Ising model on the breathing pyrochlore lattice, with J₁, J₂, J₃, J₄′, J₅ and h

The infinite breathing pyrochlore lattice has sites (0,0,0), (2,2,0), (2,0,2), (0,2,2), repeated with periods (5,5,0), (5,0,5) and (0,5,5), with metric R² = x² + y² + z². Each site has a spin σ = ±1, and H = Σ J σᵢσⱼ − Σ h σᵢ, counting each pair once, with couplings labelled by symmetry class.

class | R² | example | pairs per site
1 | 8 | (0,0,0) to (2,2,0) | 3/2
2 | 18 | (−3,−3,0) to (0,0,0) | 3/2
3 | 38 | (0,0,0) to (5,−3,2) | 6
4′ | 50 | (0,0,0) to (5,5,0) | 3
5 | 58 | (7,−3,0) to (0,0,0) | 3

Bound the ground-state energy per site, E₀, for (J₁, J₂, J₃, J₄′, J₅, h) = (3, 1, −1, 1, 1, 9), (20, −9, 3, 3, 3, 38) and (12, 7, 2, 6, 5, 12).

With spatial averages M = ⟨σ⟩ and C = ⟨σᵢσⱼ⟩, the energy per site is E = (3/2)J₁C₁ + (3/2)J₂C₂ + 6J₃C₃ + 3J₄′C₄′ + 3J₅C₅ − hM. An inequality that holds in every state of a small cluster can be averaged over all the cluster's symmetry images. That makes it a linear constraint on these moments in any configuration, periodic or not. Below, a, b, c, … are the values on a cluster's sites, in order, and brackets give the classes of their pairs. Each step adds a constraint that the last optimum violates, and minimizes E again. The steps were picked from a wider search, with the final certificate known.

For (3, 1, −1, 1, 1, 9), E = −9M + (9/2)C₁ + (3/2)C₂ − 6C₃ + 3C₄′ + 3C₅. Term by term, E ≥ −27 at the moments (M, C₁, C₂, C₃, C₄′, C₅) = (1, −1, −1, 1, −1, −1).
On the pair a (0,0,0), b (2,2,0) [in class 1], L₁ = ⟨(1−a)(1−b)⟩ = 1 − 2M + C₁ ≥ 0. It was −2 at the last optimum; now linear programming gives E ≥ −18 at (1, 1, −1, 1, −1, −1).
On (0,0,0), (5,5,0) [in class 4′], L₂ = ⟨(1−a)(1−b)⟩ = 1 − 2M + C₄′ ≥ 0. It was −2, but (0, −1, −1, 1, −1, −1) still reaches −18.
On the triangle a (5,2,−3), b (7,−3,0), c (0,0,0) [ab, ac in class 3; bc in 5], ⟨(b+c−a)²⟩ = 3 − 4C₃ + 2C₅ ≥ 1, as the sum is odd, so L₃ = 1 − 2C₃ + C₅ ≥ 0. It was −2; now E ≥ −12 at (0, −1, −1, 1, −1, 1).
On (0,0,0), (2,2,0), (2,0,2) [all pairs in class 1], (a+b+c)² ≥ 1 gives L₄ = 1 + 3C₁ ≥ 0. It was −2; now E ≥ −10 at (1/3, −1/3, −1, 1, −1/3, 1).
On (−3,−3,0), (0,0,0) [in class 2], L₅ = ⟨(1−a)(1−b)⟩ = 1 − 2M + C₂ ≥ 0. It was −2/3; now E ≥ −9 at (1/3, −1/3, −1/3, 1, −1/3, 1).
On the regular tetrahedron a (0,0,0), b (2,2,0), c (2,0,2), d (0,2,2) [all pairs in class 1], ⟨(a+b+c+d−1)²⟩ = 5 − 8M + 12C₁ ≥ 1, so L₆ = 1 − 2M + 3C₁ ≥ 0. It was −2/3, but (0, −1/3, −1, 1, −1, 1) still reaches −9.
On (−3,0,−3), (−3,−3,0), (0,0,0) [all pairs in class 2], (a+b+c)² ≥ 1 gives L₇ = 1 + 3C₂ ≥ 0. It was −2; now E ≥ −8 at (1/3, −1/9, −1/3, 1, −1/3, 1).
On a (−3,0,−3), b (5,2,−3), c (0,7,−3), d (0,0,0), e (2,2,0), f (5,5,0), g (2,0,2), add these lines, whose means follow the arrows:
  −(a + d + f + g) → −4M
  de + dg → 2C₁
  ef − be → 0, in class 2
  −(ae + bd + bg + cf) − 2ce → −6C₃
  ag + bc + df → 3C₄′
  ac − cd → 0, in class 5
Over 2⁷ states the least sum is −5, so L₈ = 5 − 4M + 2C₁ − 6C₃ + 3C₄′ ≥ 0. It was −32/9, but (1/3, −1/9, −1/3, 11/27, −1/3, −5/27) still reaches −8.
On the tetrahedron a (0,−3,−3), b (7,0,−3), c (7,−3,0), d (0,0,0) [ad, bc in 2; ab, ac, bd, cd in 5], ⟨(a+b+c+d−1)²⟩ = 5 − 8M + 4C₂ + 8C₅ ≥ 1, so L₉ = 1 − 2M + C₂ + 2C₅ ≥ 0. It was −10/27; now E ≥ −15/2 at (1/2, 0, 0, 1/2, 0, 0).
The certificate is E + 15/2 = (3/10)L₂ + (3/10)L₃ + (3/20)L₅ + (9/10)L₆ + (9/10)L₈ + (27/20)L₉, in which no term is negative. From above, a search of periodic cells suggests σ = −1 only at (5,2,−3), (0,0,0), (−3,5,2), (2,−3,5), with periods (10,0,0), (0,10,0), (0,0,10) (16-site cell). Per cell 12 of 24, 12 of 24, 24 of 96, 24 of 48 and 24 of 48 pairs are antiparallel, which matches the optimum, so E₀ = −15/2.
Relative to the ordering energy (a uniformly random configuration’s energy minus this one’s), 15/2, the gap went 260%, 140%, 140%, 60%, 33%, 20%, 20%, 6.7%, 6.7%, 0, and dropping one constraint reopens it to 6.7% (L₆), 6.7% (L₈) or 6.7% (L₉). Dropping just L₂, L₃ or L₅ costs nothing. The simpler choice of σ = −1 only where 2x + y ≡ 0, 1, 2, 9 mod 10 (8-site cell) has moments (0, −1/3, −1/3, 1/3, −1/3, −1/3), so the certificate's nonzero terms are L₂ = 2/3, L₅ = 2/3 and L₈ = 4/3, and it lies (3/10)·(2/3) + (3/20)·(2/3) + (9/10)·(4/3) = 3/2 above the lower bound.

For (20, −9, 3, 3, 3, 38), E = −38M + 30C₁ − (27/2)C₂ + 18C₃ + 9C₄′ + 9C₅. With L₁ to L₉, E ≥ −119/2 at (0, −1/3, 1, −1, −1, −1).
On a (0,−3,−3), b (5,−5,0), c (7,−3,0), d (0,0,0), e (2,2,0), f (2,−3,5), g (5,0,5), add:
  −(f + g) − 2(b + c + d + e) → −10M
  bc + de → 2C₁
  −fg − 2ad → −3C₂
  2ab → 2C₃
  bg + cf + dg + ef → 4C₄′
  be + cd → 2C₅
  ce − bd → 0, in a further class 4, with R² = 50
Over 2⁷ states the least sum is −7, so L₁₀ = 7 − 10M + 2C₁ − 3C₂ + 2C₃ + 4C₄′ + 2C₅ ≥ 0. It was −14/3; now E ≥ −49 at (0, −1/3, 1, −1, 1/6, −1).
On a (5,0,−5), b (2,−5,−3), c (0,−3,−3), d (5,2,−3), e (7,−3,0), f (0,0,0), g (2,2,0), k (5,−3,2), l (2,0,2), add:
  −(c + d + f + g + k + l) − 2(a + b + e) → −12M
  ad + bc + ek → 3C₁
  −(cf + dg + kl) → −3C₂
  2(ab + ac + ae + be + bk + de) + ag + bf + cg + cl + df + dl + el + fk + gk → 21C₃
  ak + al + bd + bg + ce + ef → 6C₅
Over 2⁹ states the least sum is −9, so L₁₁ = 3 − 4M + C₁ − C₂ + 7C₃ + 2C₅ ≥ 0. It was −22/3; now E ≥ −383/11 at (0, −1/3, 1, 1/33, −25/66, −31/33).
On (5,2,−3), (0,0,0), (5,5,0) [ac in 2; ab in 3; bc in 4′], (b+c−a)² ≥ 1 gives L₁₂ = 1 − C₂ − C₃ + C₄′ ≥ 0. It was −9/22; now E ≥ −938/29 at (17/58, −4/29, 1, 3/29, 3/29, −41/58).
On (7,−3,0), (0,0,0) [in class 5], L₁₃ = ⟨(1−a)(1−b)⟩ = 1 − 2M + C₅ ≥ 0. It was −17/58; now E ≥ −3521/110 at (17/55, −7/55, 1, 1/55, 1/55, −21/55).
On (−3,−3,0), (0,0,0), (2,0,2) [bc in 1; ab in 2; ac in 3], (b+c−a)² ≥ 1 gives L₁₄ = 1 + C₁ − C₂ − C₃ ≥ 0. It was −8/55; now E ≥ −127/4 at (1/4, −1/6, 5/6, 0, −1/6, −1/2).
The certificate is E + 127/4 = (31/4)L₆ + (3/4)L₁₀ + (111/32)L₁₁ + 6L₁₂ + (9/16)L₁₃ + (57/32)L₁₄. Take σ = −1 only at (0,−3,−3), (−3,0,−3), (−3,−3,0), (0,0,0), (−8,0,2), (0,2,2), (−3,5,2), (−3,2,5), (0,5,5), with periods (10,5,−5), (10,−5,5), (5,10,5) (24-site cell). Per cell 21 of 36, 3 of 36, 72 of 144, 42 of 72 and 54 of 72 pairs are antiparallel, which matches the optimum, so E₀ = −127/4.
Relative to the ordering energy, 127/4, the gap went 87%, 54%, 9.7%, 1.9%, 0.82%, 0, and dropping one constraint reopens it to 14% (L₆), 2.4% (L₁₀), 54% (L₁₁), 7.1% (L₁₂), 0.21% (L₁₃) or 0.82% (L₁₄). The simpler choice of σ = −1 only where x − z ≡ 0 mod 3 (12-site cell) has moments (1/3, −1/9, 1, −1/9, −1/9, 1/9), so the certificate's nonzero term is L₁₃ = 4/9, and it lies (9/16)·(4/9) = 1/4 above the lower bound.

For (12, 7, 2, 6, 5, 12), E = −12M + 18C₁ + (21/2)C₂ + 12C₃ + 18C₄′ + 15C₅. With L₁ to L₁₄, E ≥ −571/14 at (−2/3, −1/3, −1/3, −11/21, −1, −1).
On (7,0,−3), (0,0,0), (5,5,0) [ac in 3; bc in 4′; ab in 5], (a+b+c)² ≥ 1 gives L₁₅ = 1 + C₃ + C₄′ + C₅ ≥ 0. It was −32/21; now E ≥ −169/6 at (0, −1/3, −1/3, 2/9, −1, −2/9).
On a (0,−5,−5), b (2,−3,−5), c (5,0,−5), d (2,−5,−3), e (0,−3,−3), f (−3,0,−3), g (7,0,−3), k (5,2,−3), l (5,−5,0), m (−3,−3,0), o (7,−3,0), p (0,0,0), r (2,2,0), s (5,−3,2), t (2,0,2), u (0,2,2), add:
  −(b + d + f + m + r + t) → −6M
  5(ae + bd + pu + rt) + 3(ab + ad + ru + tu) + be + de + pr + pt → 36C₁
  6ep + 5fm + 2(ef + em + fp + go + mp) + bc + dl + kr + st → 25C₂
  5(bf + dm + fr + mt) + af + am + bp + dp + er + et + fu + mu − (bg + bk + cr + do + ds + gr + lt + ot) → 20C₃
  5(ap + bm + df + eu + ft + mr) + ac + al + ku + su → 34C₄′
  5(bt + dr) + 4(eg + eo + gp + op) → 26C₅
  2(br + dt) − (bo + dg + gt + or) → 0, in class 4
  3(ag + ao + gu + ou) − (ak + as + cu + lu) − 2(ar + at + bu + du) → 0, in a further class 7, with R² = 78
Over 2¹⁶ states the least sum is −37, so L₁₆ = 37 − 6M + 36C₁ + 25C₂ + 20C₃ + 34C₄′ + 26C₅ ≥ 0. It was −56/3; now E ≥ −37647/1708 at (395/1708, −153/854, −1/854, −83/427, −459/854, −229/854).
On a (0,−5,−5), b (2,−3,−5), c (−5,0,−5), d (−3,2,−5), e (2,−5,−3), f (0,−3,−3), g (−3,0,−3), k (−5,2,−3), l (−5,−5,0), m (−3,−3,0), o (0,0,0), p (2,2,0), r (−3,−5,2), s (−5,−3,2), t (2,0,2), u (0,2,2), add:
  −4(a + b + c + d + e + k + l + p + r + s + t + u) − 8(f + g + m + o) → −80M
  6(ab + ae + be + cd + ck + dk + lr + ls + pt + pu + rs + tu) + 4(af + bf + cg + dg + ef + gk + lm + mr + ms + op + ot + ou) → 120C₁
  10(fg + fm + fo + gm + go + mo) → 60C₂
  8(ag + am + bg + bo + cf + cm + df + do + em + eo + fl + fp + fr + ft + gl + gp + gs + gu + km + ko + mt + mu + or + os) → 192C₃
  10(ao + bm + co + dm + eg + fk + fs + fu + gr + gt + lo + mp) → 120C₄′
  9(ad + ar + bc + bt + cs + du + el + ep + kl + kp + ru + st) → 108C₅
Over 2¹⁶ states the least sum is −136, so L₁₇ = 34 − 20M + 30C₁ + 15C₂ + 48C₃ + 30C₄′ + 27C₅ ≥ 0. It was −3720/427; now E ≥ −3711/172 at (27/172, −59/258, 15/86, 5/43, −59/86, −37/86).
On the sites of L₁₆, add:
  −6(b + d + f + m + r + t) → −36M
  6(bd + rt) + 2(ab + ad + ae + pu + ru + tu) → 24C₁
  6fm + 4ep + 2(bc + dl + kr + st) → 18C₂
  6(bf + dm + fr + mt) − (bg + bk + bl + cd + ce + cr + do + ds + el + gr + kp + kt + lt + ot + ps + rs) − 2(co + gl + gs + ko) → 0, in class 3
  6(bm + df + ft + mr) + 2(ac + al + ap + eu + ku + su) → 36C₄′
  8(bt + dr) + 2(bs + cs + ct + dk + eg + eo + gp + kl + lr + op) → 36C₅
  4(br + dt) − (bo + cp + dg + ek + es + gt + lp + or) → 0, in class 4
Over 2¹⁶ states the least sum is −42, so L₁₈ = 7 − 6M + 4C₁ + 3C₂ + 6C₄′ + 6C₅ ≥ 0. It was −133/129; now E ≥ −2967/143 at (5/22, −2/11, −42/143, 1/286, −6/11, −18/143).
On a (−5,0,−5), b (−3,2,−5), c (0,−3,−3), d (−3,0,−3), e (−5,2,−3), f (−8,5,−3), g (−3,−3,0), k (0,0,0), l (−8,2,0), m (2,2,0), o (−5,5,0), p (−3,7,0), r (2,0,2), s (0,2,2), t (−3,5,2), u (−5,7,2), v (−3,2,5), w (0,5,5), add:
  −(c + f + g + l + v + w) − 2(a + b + d + e + k + m + o + p + r + s + t + u) → −30M
  5(ad + ae + kr + ou + rs + tu) + 2(ab + bd + be + de + km + ks + mr + ms + op + ot + pt + pu) → 54C₁
  4(dk + eo + st) + cd + cg + ck + dg + ef + el + fl + fo + gk + lo + sv + sw + tv + tw + vw → 27C₂
  ac + af + ag + al + bc + bf + bk + bo + cm + cr + dl + dm + eg + ep + fp + fu + gr + gs + kv + lt + lu + mt + mw + ov + ps + pw + rv + rw + uv + uw → 30C₃
  3(ak + ao + dr + eu + rt + su) + bg + bl + ce + cs + df + ft + gm + kw + lp + mv + ow + pv → 30C₄′
  2(bs + bt + dp + em + kp + mo) → 12C₅
  bm + bp + mp − (dt + es + ko) → 0, in class 4
  2(am + ap + br + bu + mu + pr) − 2(as + at + du + er + ku + or) → 0, in class 7
Over 2¹⁸ states the least sum is −33, so L₁₉ = 11 − 10M + 18C₁ + 9C₂ + 10C₃ + 10C₄′ + 4C₅ ≥ 0. It was −445/143; now E ≥ −6339/310 at (1/155, −51/155, 109/465, 9/155, −269/465, −223/465).
On a cluster of 16 sites, optimized weights (not listed), checked on all 2¹⁶ states, give L₂₀ = 30 + 36C₁ + 13C₂ + 44C₃ + 24C₄′ + 25C₅ ≥ 0. It was −328/155; now E ≥ −145827/7174 at (139/3587, −693/3587, 637/10761, 103/3587, −6887/10761, −4183/10761).
The certificate is E + 145827/7174 = (5298/3587)L₁₅ + (1341/14348)L₁₆ + (381/7174)L₁₇ + (16245/14348)L₁₈ + (2571/7174)L₁₉ + (411/7174)L₂₀. Take σ = −1 only at (−3,0,−3), (2,5,−3), (−3,−3,0), (0,0,0), (−8,2,0), (−5,5,0), (−8,0,2), (0,2,2), (−3,5,2), (5,7,2), (0,−5,5), (2,−3,5), (−5,0,5), (−3,2,5), (5,2,7), with periods (10,10,0), (10,0,10), (0,10,10) (32-site cell). Per cell 27 of 48, 21 of 48, 96 of 192, 90 of 96 and 54 of 96 pairs are antiparallel, and the moments are (1/16, −1/8, 1/8, 0, −7/8, −1/8), so −145827/7174 ≤ E₀ ≤ −309/16. The gap, (1341/14348)·(9/4) + (381/7174)·(5/4) + (16245/14348)·(1/2) + (411/7174)·3 = 58233/57392, comes from L₁₆ = 9/4, L₁₇ = 5/4, L₁₈ = 1/2 and L₂₀ = 3. The search did not close it.
Relative to the ordering energy, 309/16, the gap went 111%, 46%, 14%, 12%, 7.4%, 5.9%, 5.3%, and dropping one constraint widens it to 5.7% (L₁₅), 8.9% (L₁₆), 5.5% (L₁₇), 10% (L₁₈), 7.4% (L₁₉) or 5.9% (L₂₀). The simpler choice of σ = −1 only at (0,−3,−3), (−3,0,−3), (−3,−3,0), (0,0,0), (−8,2,0), (0,−8,2), (−8,0,2), (0,2,2), (−3,5,2), (−3,2,5), (0,5,5), (0,0,10), with periods (10,5,−5), (10,−5,5), (5,10,5) (24-site cell) has moments (0, −1/3, 1/3, 1/9, −5/9, −4/9), so the certificate's nonzero terms are L₁₅ = 1/9, L₁₆ = 46/9, L₁₇ = 17/3, L₁₈ = 2/3, L₁₉ = 16/9 and L₂₀ = 25/9, and it lies (5298/3587)·(1/9) + (1341/14348)·(46/9) + (381/7174)·(17/3) + (16245/14348)·(2/3) + (2571/7174)·(16/9) + (411/7174)·(25/9) = 26836/10761 above the lower bound.

The searches whose results were kept took 5 s.